Casimir bounds for Cu₁₀Mn₄ as a 14-site fragment of the square lattice

Sites 1, 2, 4, 5, 7, 8, 10, 11, 13, 14 are Cu²⁺ (s = 1/2); sites 3, 6, 9, 12 are Mn²⁺ (s = 5/2). H = Σ J Sᵢ·Sⱼ over 17 bonds (model values, cm⁻¹):
J = −20 on 1–2, 1–4, 2–5, 4–5, 7–8, 10–11, 10–13, 11–14, 13–14
J = 10 on 3–4, 3–8, 4–9, 6–7, 6–11, 7–12, 8–9, 11–12
Bound E₀, the lowest of its 1,327,104 energies, by splitting H into solvable pieces.

Bounds are rounded outwards (lower ones down, upper ones up). Gaps, the slack and its shares come from the printed numbers.

If H is a sum of pieces, E₀ is at least the sum of their lowest eigenvalues. S(A) sums the spins on the sites A, so S(A)² = Σ s(s+1) + 2Σ Sᵢ·Sⱼ. Two such spins of sizes a and b, coupled to c (written a ⊗ b → c), have S(A)·S(B) = [c(c+1) − a(a+1) − b(b+1)]/2. Images are under the 32 symmetries generated by (6 12), (3 9), (10 14), (1 5) and (1 10)(2 13)(3 6)(4 11)(5 14)(7 8)(9 12).

Minimizing each bond, E₀ ≥ −9×20×(1/2)×(1/2) − 8×10×(1/2)×(5/2 + 1) = −185. That would need S₄·S(3,9) = −2×1.75 = −3.5, below its minimum −3.

A star is a site with some of its neighbours. A linear program shares the couplings among stars:
  10 S₄·S(3,9) ≥ −10×(1/2)×(5 + 1) = −30; likewise S₁₁·S(6,12)
  10 S₇·S(6,12) ≥ −10×(1/2)×(5 + 1) = −30; likewise S₈·S(3,9)
  −20 S₁·S₂ ≥ −20×(1/2)×(1/2) = −5; likewise S₂·S₅, S₁₀·S₁₃ and S₁₃·S₁₄
  −20 S₁·S₄ ≥ −20×(1/2)×(1/2) = −5; likewise S₄·S₅, S₁₀·S₁₁ and S₁₁·S₁₄
  −20 S₇·S₈ ≥ −20×(1/2)×(1/2) = −5
So E₀ ≥ −2×30 − 2×30 − 4×5 − 4×5 − 5 = −165. Bicliques such as S(1,5)·S(2,4) gain nothing.

Any state's mean energy bounds E₀ from above. A collinear state with 3, 6, 9, 12 down satisfies every bond and gives −8×12.5 − 9×5 = −145. In a coupled state Sᵢ acts as gᵢS(A) (projection theorem), with g = 1 at first. Joining A to B adds the energy K times the product S(A)·S(B), where K = Σ J gᵢgⱼ over the bonds between them:
  Align S(1,2,4,5,8) to 5/2: g = 1/5, inner bonds −4×20×0.25 = −20.
  Align S(3,9) to 5: g = 1/2.
  Align S(6,12) to 5: g = 1/2.
  Align S(7,10,11,13,14) to 5/2: g = 1/5, inner bonds −4×20×0.25 = −20.
  S(6,12) with S(7,10,11,13,14), 5 ⊗ 5/2 → 5/2: product (8.75 − 30 − 8.75)/2 = −15, K = 4×10×(1/5)×(1/2) = 4, energy −60; g scales by (30 − 15)/8.75 = 12/7 and −5/7.
  S(1,2,4,5,8) with S(3,9), 5/2 ⊗ 5 → 5/2: product (8.75 − 8.75 − 30)/2 = −15, K = 4×10×(1/5)×(1/2) = 4, energy −60; g scales by (8.75 − 15)/8.75 = −5/7 and 12/7.
  S(1…5,8,9) with S(6,7,10…14), 5/2 ⊗ 5/2 → 5: product (30 − 8.75 − 8.75)/2 = 6.25, K = −20×(−1/7)×(−1/7) = −20/49, energy −125/49.
So E₀ ≤ −2×20 − 2×60 − 125/49 = −7965/49, with S = 5.

method | certified E₀ | relative gap to −163.289
17 bonds | ≥ −185.00 | 13%
+ 40 stars | ≥ −165.00 | 1.0%
+ 4 bicliques | ≥ −165.00 | 1.0%
+ mixtures of S(A)², S(B)², S(A)·S(B) on pairs, ≤ 6 connected sites, stars or bicliques (<0.1 s) | ≥ −165.00 | 1.0%
SDP, ⟨O†O⟩ ≥ 0 for O linear in the spins (27 moments, <0.1 s) | ≥ −339.94 | 108%
SDP, O quadratic (559 moments, 0.4 s) | ≥ −163.325 | 0.022%
collinear | ≤ −145.00 | 11%
coupled | ≤ −162.55 | 0.45%
matrix-product state (60 multiplets kept, S = 5, 1 s) | ≤ −163.289 | 0

Uncertified ⟨Sᵢ·Sⱼ⟩, averaged over images, in the matrix-product state (coupled state in brackets): 0.25 (0.25) on 1–2, 0.25 (0.25) on 1–4, −1.50 (−1.50) on 3–4, −1.49 (−1.50) on 3–8, 0.19 (0.13) on 7–8. The last split's slack, −163.289 + 165 = 1.711, divides among its pieces by how far their means in that state (from unrounded correlations) exceed their minima:
piece | mean | minimum | share with images
−20 S₇·S₈ | −3.79 | −5 | 71%
10 S₇·S(6,12) | −29.81 | −30 | 22%
−20 S₁·S₄ | −4.983 | −5 | 4%
10 S₄·S(3,9) | −29.978 | −30 | 3%
−20 S₁·S₂ | −4.9983 | −5 | <0.5%